Two electrons on a ring with two barriers

Two electrons (ħ = m = 1) move in the continuum on a ring of circumference 8, with −4 ≤ x ≤ 4, in the potential v(x) = 2χ[−1.25, −0.75] + 2χ[0.5, 1.5], where χ is 1 on its interval and 0 elsewhere. They have the softened Coulomb repulsion w(r) = 1/√(r² + 0.25) along the chord r = (8/π)|sin(πΔx/8)|. E is the lowest singlet without flux. What does a flux Φ of half a quantum do?

Bounds, including those on w and one-electron levels, are rounded outwards (lower ones down, upper ones up). Tabulated gaps come from the printed numbers.

The lowest one-electron levels are:
Φ | orbital | free wavenumber | energy to first order in v | certified at least
0 | 1 | 0 | 0 + 0.375 | 0.119
0 | 2, 3 | ±(1/4)π | 0.308 + 0.375 ± 0.103 | 0.484, 0.772
0 | 4, 5 | ±(1/2)π | 1.234 + 0.375 ± 0.272 | 1.320, 1.845
½ | 1, 2 | ±(1/8)π | 0.077 + 0.375 ± 0.273 | 0.123, 0.445
Dropping w gives E ≥ 2 × 0.119 = 0.238, and w ≥ w(8/π) ≥ 0.385 raises that to 0.623.

A preliminary trial state gives E ≤ 1. Bazley's inequality w ≥ P[P(w + c)⁻¹P]⁻¹P − c holds for any projection P and shift c > 0. If P keeps the orbital products with energy under the cutoff 1 + c, all others stay at or above 1, and a finite matrix gives the bound. For the orbitals (1,1) alone, ⟨w⟩ ≈ 0.966 would become 1/0.6524 − 0.7 ≈ 0.833 at c = 0.7. The cutoff 1.7 keeps seven singlets and gives 0.991. The best trial state's main configurations in the first eight orbitals have these uncertified weights.
orbitals | energy | in that matrix's lowest state | in the best trial state
(1,1) | 2 × 0.119 = 0.238 | 0.7937 | 0.7774
(2,2) | 2 × 0.484 = 0.968 | 0.1061 | 0.1132
(1,3) | 0.119 + 0.772 = 0.891 | 0.0876 | 0.0935
(1,4) | 0.119 + 1.320 = 1.439 | 0.0056 | 0.0060
(3,3) | 2 × 0.772 = 1.544 | 0.0037 | 0.0039
(1,2) | 0.119 + 0.484 = 0.603 | 0.0028 | 0.0029
(3,4) | 0.772 + 1.320 = 2.092 | left out | 0.0009
all others | – | 0.0005 | 0.0022

Rayleigh–Ritz gives upper bounds, and gaps are relative to w's effect, 0.757.
c | cutoff | states | lower | upper | gap | time
0.7 | 1.7 | 7 | 0.9910 | 1.0008 | 1.3% | 20 ms
3 | 4 | 20 | 0.9946 | 0.9958 | 0.16% | 30 ms
10 | 11 | 55 | 0.99505 | 0.99517 | 0.016% | 30 ms
30 | 31 | 159 | 0.995075 | 0.995123 | 0.0063% | 50 ms
At the fixed cutoff 11, c = 0.5 gives 0.994701, c = 5 gives 0.995004, c = 10 gives 0.995053 and c = 11 gives only the omitted states' 11 − 11 = 0. Altogether 0.995075 ≤ E ≤ 0.995123. Even without w, the enclosures of the orbital energies would leave a gap of 1.7×10⁻⁵.

The same method encloses the other states.
state | bound without w | main orbitals and weight | lower | upper | minus E
lowest triplet at Φ = 0 | 0.603 | (1,2), 98% | 1.113884 | 1.113933 | [0.118761, 0.118858]
lowest singlet at Φ = ½ | 0.246 | (1,1), 78% | 1.027928 | 1.027965 | [0.032805, 0.032890]
lowest triplet at Φ = ½ | 0.568 | (1,2), 98% | 1.071127 | 1.071187 | [0.076004, 0.076112]
The flux raises the ground state by between 0.032805 and 0.032890. The ground state is a singlet at both fluxes.

Other repulsions give:
w | ground state at Φ = 0 | at Φ = ½ | shift
0.1/√(r² + 0.25) | singlet [0.33271, 0.33274] | singlet [0.34404, 0.34406] | [0.01130, 0.01135]
0.25/√(r² + 0.25) | singlet [0.46558, 0.46562] | singlet [0.48028, 0.48031] | [0.01466, 0.01473]
0.5/√(r² + 0.25) | singlet [0.66470, 0.66474] | singlet [0.68572, 0.68575] | [0.02098, 0.02105]
1.5/√(r² + 0.25) | singlet [1.27092, 1.27098] | triplet [1.30905, 1.30912] | [0.03807, 0.03820]